A strict-correlation bound on the ground state of three electrons hopping on 5 sites of a simple cubic lattice

A finite lattice model has three spin-polarized electrons, at most one per site. The sites are A (0,0,0), B (1,0,0), C (1,1,0), D (0,0,1), E (1,0,1). The Coulomb pair energy 100/r is rounded to w = 100, 71, 58 at squared distances r² = 1, 2, 3. A neutralizing background, −(3/5)Σ_j w_ij, gives the rounded site energies v = A −205, B −223, C −180, D −197, E −205. With n_i counting the particles on site i, the Hamiltonian is Ĥ = T + Σ v_i n_i + W, where W is the total repulsion and T hops with amplitude −t = −5 along the bonds AB, AD, BC, BE, DE. E₀ is its lowest eigenvalue.

Bounds are rounded outwards (lower ones down, upper ones up). Gaps come from the printed numbers.

The pair energies are
    B   C   D   E
A 100  71 100  71
B     100  71 100
C          58  71
D             100

Upper bounds. Without hopping, the best configuration (list of occupied sites) is ACE, with repulsion 71 + 71 + 71 = 213 and site energy −590, so E₀ ≤ −377. A trial vector from diagonalizing 10 states gives E₀ ≤ −381.55, with ⟨n⟩ = A 0.95, B 0.11, C 0.91, D 0.08, E 0.95. Gaps are relative to the 4.55 that hopping gains.

Lower bounds. For any potential u, Ĥ = (T + Σ (v_i + u_i) n_i) + (W − Σ u_i n_i). The first part describes free fermions, and is at least the sum of its lowest filled levels, which are rounded down here. The second is classical, and is at least its minimum over the 10 configurations.
1. Take u = 0. The filled levels sum to −226.12 − 207.03 − 205.00 = −638.15. The classical minimum is 213, at ACE. So E₀ ≥ −425.15 (gap 958%).
2. Take u = −v, which leaves bare hopping. The filled levels sum to −10.68 − 3.32 + 0.00 = −14.00. The classical minimum is 213 − 590 = −377, at ACE. So E₀ ≥ −391.00 (gap 208%).
3. Take the mean field of the trial occupations, Σ_{j≠i} w_ij ⟨n_j⟩, rounded and shifted: u = (0, 136, 0, 100, 0). The filled levels sum to −205.89 − 205.00 − 180.27 = −591.16. The classical minimum is 229 − 236 = −7, at BCD. So E₀ ≥ −598.16 (gap 4761%).
4. Maximize over u, which is Kohn–Sham theory with the strictly correlated functional, and round: u = (38, 58, 0, 34, 38). The filled levels sum to −181.95 − 174.73 − 167.00 = −523.68. The classical minimum is 271 − 134 = 137, at ABE (tied with ACE and BCD). So E₀ ≥ −386.68 (gap 113%).

Before u is rounded, mixtures of the free ground states and of the classical minima share one density, A 0.80, B 0.26, C 0.95, D 0.20, E 0.80 (uncertified; rounding makes them total 3.01). The determinant of the filled levels is itself a trial state, with energy at most −375.0, which is worse than not hopping at all. The gap of 5.13 has two sources: the trial vector lies 3.06 above step 4's sum of levels and 2.07 above its classical minimum. Eight of the vector's likeliest configurations are
configuration | repulsion W | Σu | W − Σu above its minimum | probability
ACE | 71 + 71 + 71 = 213 | 76 | 0 | 0.827
ABE | 100 + 71 + 100 = 271 | 134 | 0 | 0.076
ACD | 71 + 100 + 58 = 229 | 72 | 20 | 0.030
CDE | 58 + 71 + 100 = 229 | 72 | 20 | 0.030
ABC | 100 + 71 + 100 = 271 | 96 | 38 | 0.010
BCE | 100 + 100 + 71 = 271 | 96 | 38 | 0.010
ABD | 100 + 100 + 71 = 271 | 130 | 4 | 0.0072
BDE | 71 + 100 + 100 = 271 | 130 | 4 | 0.0072

Changing the hopping, with u optimized anew and each gap relative to that hopping's gain:
t | E₀ ≥, with u = 0 | E₀ ≥, best u | E₀ ≤ | gap
2 | −421.1 | −379.98 | −377.78 | 282%
5 | −425.2 | −386.68 | −381.55 | 113%
20 | −458.6 | −424.62 | −417.46 | 18%
50 | −538.1 | −506.75 | −499.81 | 5.7%
200 | −955.1 | −925.43 | −918.68 | 1.2%